Choosing moments to bound the energy of an acyclic C₉H₁₁ radical in the Pariser–Parr–Pople model

The molecule is C₉H₁₁, with the SMILES [CH2]C(C=C)=CC(=C)C=C. Its nine carbons, numbered in that order, have one π orbital each, and the eight bonds are 1–2–3–4, 5–6–7, 8–9, 2–5 and 6–8. The Hamiltonian is H = −t Σ hᵢⱼ + U Σ nᵢ↑nᵢ↓ + Σ Vᵢⱼ(nᵢ − 1)(nⱼ − 1), where hᵢⱼ = Σσ (c†ᵢσ cⱼσ + h.c.) hops along a bond. Here t = 2.4 eV and U = 11.26 eV. The geometry is idealized as flat, with bonds of 1.4 Å and 120° angles; 5–2–3–4, 3–2–5–6, 2–5–6–8 and 5–6–8–9 are trans. The last sum has each pair of atoms once. At r Å apart, Vᵢⱼ is Ohno's form U/√(1 + (Ur/14.4)²) rounded to 0.01 eV, which at the shortest distances gives 7.59 eV at 1.40 Å, 5.25 eV at 2.425 Å and 4.68 eV at 2.80 Å.

E₀ is the lowest energy of this finite lattice model with nine π electrons. Which of nine families of constraints raise a lower bound on it most?

Bounds are rounded outwards (lower ones down, upper ones up), and in the table of candidates, shares between 1.5% and 2% are rounded down. Unless stated otherwise, gaps and percentages come from the printed numbers.

The Hückel levels are ±4.978, ±3.883, ±2.004, ±1.483 and 0 eV, so nine free electrons leave an open shell, with one in the orbital at 0 eV, at a total of −24.70 eV. With the interaction, the best determinant found gives E₀ ≤ −16.221 eV, and a Lanczos vector of spin 1/2 over 15,876 determinants gives E₀ ≤ −17.435 eV. Their difference, 1.214 eV, serves as the correlation energy.

A ground state chosen with total Sᶻ = ½ makes the matrix ⟨A†B⟩ positive semidefinite for A, B in any list of operators, and has ⟨A†(Σnᵢ − 9)⟩ = ⟨A†(Sᶻ − ½)⟩ = 0, so the least ⟨H⟩ under these conditions is a lower bound. The first list has 1, cᵢσ, nᵢ, nᵢ↑nᵢ↓, cᵢ↑cᵢ↓, the spins Sᵢ and their adjoints. Averaging over particle–hole conjugation and the symmetry (1↔7, 2↔6, 3↔8, 4↔9) leaves 166 unknown moments, and the bound is −24.698 eV, which up to rounding is no better than dropping the interaction. No state has the optimal moments found. They make atom 3 empty, single and double with probabilities p₀ = 0.000, p₁ = 1.000 and p₂ = 0.000, for which Cauchy–Schwarz limits √(⟨h₂₃⟩² + ⟨h₃₄⟩²) to √(8p₁)(√p₀ + √p₂) = 0.00, yet they have √(0.791² + 1.833²) = 2.00.

At atom 2 the equations of motion are
  [c₂↑, H] = −2.4c₁↑ − 2.4c₃↑ − 2.4c₅↑ + 11.26n₂↓c₂↑ + φc₂↑,
  [n₂↓c₂↑, H] = 11.26n₂↓c₂↑ + φn₂↓c₂↑ − 2.4(n₂↓c₁↑ − S⁻₂c₁↓ + c†₁↓c₂↑c₂↓) − 2.4(n₂↓c₃↑ − S⁻₂c₃↓ + c†₃↓c₂↑c₂↓) − 2.4(n₂↓c₅↑ − S⁻₂c₅↓ + c†₅↓c₂↑c₂↓),
where φ = 7.59(n₁ − 1) + 7.59(n₃ − 1) + 7.59(n₅ − 1) + 5.25(n₄ − 1) + … is the potential of the other atoms.
They suggest some of these nine candidates, each taken together with adjoints, spin-rotated images and i ↔ j:
- Hubbard operators: nᵢ↓cᵢ↑ on the 9 atoms
- bond hops: c†ᵢσ cⱼσ′ on the 8 bonds
- spin-dressed electrons: Sᶻᵢcⱼ↑ + S⁻ᵢcⱼ↓ on the 8 bonds
- charge-dressed electrons: nᵢcⱼ↑ on the 8 bonds
- spin-dressed Hubbard operators: Sᶻᵢ(nⱼ↓ − ½)cⱼ↑ + S⁻ᵢ(nⱼ↑ − ½)cⱼ↓ on the 8 bonds
- distant pairs: cᵢσ cₖσ′ on the 9 pairs i, k two bonds apart
- two-site density matrices: ρ ⪰ 0 on the 8 bonds
- three-site density matrices: ρ ⪰ 0 on the 9 connected triples
- stationarity conditions: ⟨[H, A†B]⟩ = 0, true of any eigenstate, for A and B of the form cᵢ↑ or nᵢ↓cᵢ↑

Each round tries every candidate left. The table gives the share of the remaining gap that it closes, and the best is kept. A row ends when its family is kept. We stop after six rounds. Figures for sets whose bounds aren't printed use unrounded values.

candidate | round 1 | round 2 | round 3 | round 4 | round 5 | round 6
Hubbard operators | 62% | 6% | 9% | 9% | 19%
bond hops | 90%
spin-dressed electrons | 0% | 21% | 41%
charge-dressed electrons | 51% | 9% | 1% | 12%
spin-dressed Hubbard operators | 0.2% | 0% | 1% | 5% | 8% | 11%
distant pairs | 4% | 0% | <0.1% | 0% | 0% | 0%
two-site density matrices | 35% | 2% | 0% | 0% | 0% | 0%
three-site density matrices | 71% | 26%
stationarity conditions | 0% | 3% | 3% | 1.6% | 2% | 1%

round | added | moments | largest block | seconds for the kept set | E₀ ≥ | gap/correlation energy
1 | bond hops | 372 | 18 | 0.3 | −18.163 | 60%
2 | three-site density matrices | 731 | 18 | 1.2 | −17.971 | 44%
3 | spin-dressed electrons | 810 | 18 | 1.5 | −17.749 | 26%
4 | charge-dressed electrons | 965 | 21 | 2.2 | −17.711 | 23%
5 | Hubbard operators | 1071 | 26 | 3.2 | −17.658 | 18%
6 | spin-dressed Hubbard operators | 1340 | 34 | 4.3 | −17.633 | 16%

The spin-dressed electrons work together with the bond hops: they raise the bound by under 0.001 eV in round 1, but by 0.155 eV in round 2. Once the bond hops are in, the gain from three-site density matrices falls from 5.157 eV to 0.192 eV. Leaving one family out of the final set multiplies its gap by 3.8 (bond hops), 1.54 (three-site density matrices), 1.83 (spin-dressed electrons), 1.33 (charge-dressed electrons), 1.29 (Hubbard operators) and 1.13 (spin-dressed Hubbard operators).

Here are some uncertified moments of the optima found, beside the symmetry-averaged trial state's. Some spin correlations are left out.

moment | round 1 | round 2 | round 6 | trial state
⟨n₁↑n₁↓⟩ | 0.131 | 0.125 | 0.129 | 0.134
⟨n₂↑n₂↓⟩ | 0.194 | 0.193 | 0.200 | 0.201
⟨n₃↑n₃↓⟩ | 0.177 | 0.177 | 0.179 | 0.179
⟨n₄↑n₄↓⟩ | 0.150 | 0.155 | 0.158 | 0.159
⟨n₅↑n₅↓⟩ | 0.154 | 0.140 | 0.153 | 0.152
⟨h₁₂⟩ | 1.387 | 1.362 | 1.363 | 1.403
⟨h₂₃⟩ | 0.820 | 0.797 | 0.718 | 0.677
⟨h₂₅⟩ | 1.092 | 1.072 | 1.040 | 1.007
⟨h₃₄⟩ | 1.659 | 1.679 | 1.728 | 1.748
⟨S₁·S₂⟩ | – | −0.316 | −0.296 | −0.307
⟨S₂·S₃⟩ | – | −0.119 | −0.082 | −0.072
⟨S₂·S₅⟩ | – | −0.221 | −0.185 | −0.170
⟨S₃·S₄⟩ | – | −0.421 | −0.441 | −0.447

With the multipliers checked in interval arithmetic, the families kept give −17.633 ≤ E₀ ≤ −17.435 eV. For the plain Hubbard model on the same graph, in units of t, here is the bracket with the first list and Hubbard operators, and the share of it that one more family closes.

model | Hubbard, U = 1t | Hubbard, U = 2t | Hubbard, U = 4t
E₀ ≤ | −8.330 | −6.769 | −4.645
E₀ ≥ | −8.446 | −7.096 | −5.263
bond hops | 6% | 12% | 17%
spin-dressed electrons | 62% | 63% | 62%
charge-dressed electrons | 36% | 26% | 20%
spin-dressed Hubbard operators | 19% | 20% | 26%
distant pairs | 0% | 0% | 0%
two-site density matrices | 1% | 1% | 1%
three-site density matrices | 29% | 31% | 37%
stationarity conditions | 0.3% | 0.4% | 1%